The transverse-field Ising model on a 9-site fragment of the simple cubic lattice, at Γ = 0.5

With Pauli matrices on 9 sites, H = C − Γ Σ Xᵢ and C = Σ J ZᵢZⱼ over 11 bonds:
J = 2 on 2–3, 3–4, 3–8
J = 1 on 1–6
J = −1 on 2–5, 3–6, 4–7, 5–6, 6–7, 6–9, 8–9
Bound the lowest energy E₀.

Bounds are rounded outwards (lower ones down, upper ones up), and the values g(b) are rounded down before they are summed. Errors come from the printed bounds.

C is least, −12, in 2 configurations, such as {1,3} down, which frustrates 3–6. So −12 − 9×0.5 = −16.5 ≤ E₀ ≤ −12. Give each site half of its bonds' energy, of size at most ½Σ|J|. Xᵢ anticommutes with that, so E₀ ≥ −√(0.5² + 0.5²) − 3×√(0.5² + 1²) − 3×√(0.5² + 1.5²) − √(0.5² + 2.5²) − √(0.5² + 3.5²) ≥ −14.890. That ignores frustration. Sharing out only 0.55C, and bounding the rest by C's minimum, E₀ ≥ −0.45×12 − √(0.5² + 0.275²) − 3×√(0.5² + 0.55²) − 3×√(0.5² + 0.825²) − √(0.5² + 1.375²) − √(0.5² + 1.925²) ≥ −14.547.

No off-diagonal element is positive, so E₀ ≥ min Hψ/ψ over configurations, for any ψ > 0 (Barta). Take ψ = r^(C/2) with r = 0.64. If flipping site i raises C by 2bᵢ, then Hψ/ψ = Σ g(bᵢ) with g(b) = −b/2 − 0.5×0.64ᵇ, which is at least −3.522 at b = 7, −2.554 at 5, −1.632 at 3, −1.205 at 2, −0.82 at 1, −0.5 at 0, −0.282 at −1, −0.221 at −2, −0.408 at −3, −2.157 at −5, −7.869 at −7. The worst configuration at each value of C:
C | configurations | down spins of the worst | Hψ/ψ
−12 | 2 | {1,3} | g(5) + 4g(3) + 3g(2) + g(1) ≥ −13.517
−10 | 2 | {3} | g(5) + 3g(3) + 3g(2) + g(1) + g(−1) ≥ −12.167
−8 | 22 | {3,6} | g(7) + 3g(3) + g(1) + 3g(0) + g(−1) ≥ −11.02
−6 | 58 | {1,3,6} | g(7) + 3g(3) + 3g(0) + g(−1) + g(−3) ≥ −10.608
−4 | 54 | {1,3,5,7} | g(5) + g(3) + g(2) + 3g(1) + g(−1) + 2g(−2) ≥ −8.575
−2 | 68 | {1} | g(5) + 3g(2) + g(1) + 3g(−1) + g(−5) ≥ −9.992
0 | 100 | {} | g(3) + 3g(2) + 4g(−1) + g(−5) ≥ −8.532
2 | 68 | {1,5} | g(3) + 2g(2) + g(1) + 2g(−1) + g(−2) + g(−3) + g(−5) ≥ −8.212
4 | 54 | {5} | 2g(2) + g(1) + 3g(−1) + g(−2) + g(−3) + g(−5) ≥ −6.862
6 | 58 | {1,2,3,4,8} | g(3) + g(1) + 3g(0) + 3g(−3) + g(−7) ≥ −13.045
8 | 22 | {1,6} | 3g(0) + 4g(−1) + g(−5) + g(−7) ≥ −12.654
10 | 2 | {2,3,4,6,8} | g(1) + g(−1) + 3g(−2) + 3g(−3) + g(−5) ≥ −5.146
12 | 2 | {1,2,3,4,6,8} | g(−1) + 3g(−2) + 4g(−3) + g(−5) ≥ −4.734
So Barta's bound is E₀ ≥ −13.517.

The eigenvector certifies −12.50180 ≤ E₀ ≤ −12.50179. It has mean X ≈ 0.22, and weight ≈ 0.87 on the 2 minima of C. Optimized Barta and Rayleigh bounds, with sizes counted after symmetry, and errors from that upper end relative to the 0.50179 that it gains below −12:
  log ψ ∝ C (1 parameter): −13.497 (198%) and −12.253 (50%)
  a weight per bond (5 parameters): −12.912 (82%) and −12.428 (15%)
  + ZᵢZⱼ at distance 2 (11 parameters): −12.539 (7.4%) and −12.475 (5.3%)
  + all ZᵢZⱼ (13 parameters): −12.527 (5.0%) and −12.486 (3.1%)
  + any function of each bᵢ (19 parameters, 0.1 s): −12.5089 (1.4%) and −12.4973 (0.89%)
Minimizing ⟨H⟩ subject only to ⟨O†O⟩ ≥ 0 needs no enumeration. It gives −12.614 (22%; 44 moments) with O spanned by 1 and single Paulis, −12.614 (22%; 72 moments) with bond ZZ too and −12.5030 (0.24%; 286 moments, 0.2 s) with all bond strings.

The two simple lower bounds at other fields, each retuned, with wC shared out among the sites and the rest bounded by C's minimum:
Γ | w | anticommutation ≥ | r | Barta ≥ | E₀ ≤
0.25 | 0.25 | −13.28 | 0.57 | −12.59 | −12.12
1 | 1 | −17.11 | 0.721 | −15.98 | −14.03
3 | 1 | −31.11 | 0.86 | −30.29 | −28.66
10 | 1 | −91.41 | 0.952 | −91.07 | −90.49